A particle in a convex quadrilateral

The vertices are A(0, 0), B(10, 4), C(8, 8) and D(2, 7). Bound the lowest eigenvalue λ of the continuum −∇² with hard walls.

Bounds are rounded outwards (lower ones down, upper ones up), and mean energies are rounded up. Gaps and errors come from the printed bounds.

Each side has a linear function d that vanishes on it, and a point's distance from it is d/|∇d|.

side | function | length | value at (5, 5) | length/distance
AB | d₁ = 5y − 2x | 2√29 | 15 | 58/15
BC | d₂ = 24 − 2x − y | 2√5 | 9 | 10/9
CD | d₃ = x + 40 − 6y | √37 | 15 | 37/15
DA | d₄ = 7x − 2y | √53 | 25 | 53/25

The area is S = 44, the perimeter P = 28.605, and the last column adds up to Q = 9.5644. As 40d₁ + 31d₃ + 7d₄ = 1240, the inradius is R ≤ 1240/(40√29 + 31√37 + 7√53) ≤ 2.726. With j = 2.4048255… the first zero of J₀, the classical inequalities for convex regions give:

name | inequality | bound
Hersch | λ ≥ (π/2R)² | 0.3320
Makai | λ ≥ (πP/4S)² | 0.2607
Faber–Krahn | λ ≥ πj²/S | 0.4129
Pólya–Szegő | λ ≤ j²Q/2S | 0.6286
Pólya | λ ≤ (πP/2S)² | 1.043

Next, |∇ψ|² = (1/10)(∂xψ − 3∂yψ)² + (1/10)(3∂xψ + ∂yψ)². The longest chords in these directions are (31/17)×(1, −3) (between D and (65/17, 26/17)) and (62/19)×(3, 1) (between B and (4/19, 14/19)). On a chord t×v, the squared derivative along v costs at least π²/t², so λ ≥ π²(289/9610 + 361/38440) ≥ 0.3894.

Barta's bound is the infimum of −∇²φ/φ for a positive φ. With φ = d₁^0.9 d₂^0.75 d₃^0.6 d₄^0.65 that ratio is

2.61/d₁² + 0.9375/d₂² + 8.88/d₃² + 12.0575/d₄² + 1.35/(d₁d₂) + 34.56/(d₁d₃) + 28.08/(d₁d₄) − 3.6/(d₂d₃) + 11.7/(d₂d₄) − 14.82/(d₃d₄).

Exact Bernstein coefficients on 20 triangles show it to be at least 0.305. At (5, 5), where d = (15, 9, 15, 25), it is 0.3062. This bound is below Faber–Krahn's.

Crouzeix–Raviart elements prove λ₂ ≥ 0.961, so Temple's bound is mean − variance/(0.961 − mean). The trial states are d₁d₂d₃d₄ times a polynomial. The mean energy and variance below belong to the polynomial that is best for Temple, and Rayleigh's upper bound has its own.

degree | terms | mean | variance | Temple | Rayleigh | gap/Rayleigh | time
0 | 1 | 0.6088 | 0.245 | no bound | 0.6088 | – | 5 ms
1 | 3 | 0.5226 | 0.0187 | 0.4799 | 0.5218 | 8.0% | 6 ms
2 | 6 | 0.5188 | 0.00805 | 0.5005 | 0.5178 | 3.3% | 8 ms
4 | 15 | 0.51871 | 0.00477 | 0.5079 | 0.5167 | 1.7% | 20 ms
6 | 28 | 0.5208 | 0.00383 | 0.5120 | 0.5165 | 0.87% | 30 ms
8 | 45 | 0.5191 | 0.0025 | 0.5134 | 0.516427 | 0.59% | 40 ms

Lehmann–Goerisch with 481 quintic finite-element functions gives 0.5164120 ≤ λ ≤ 0.5164122. Measured from the latter, Temple's error at degree 8 is about 200 times Rayleigh's. At D, with 115.4°, ψ grows as r^1.56, but these polynomials as r².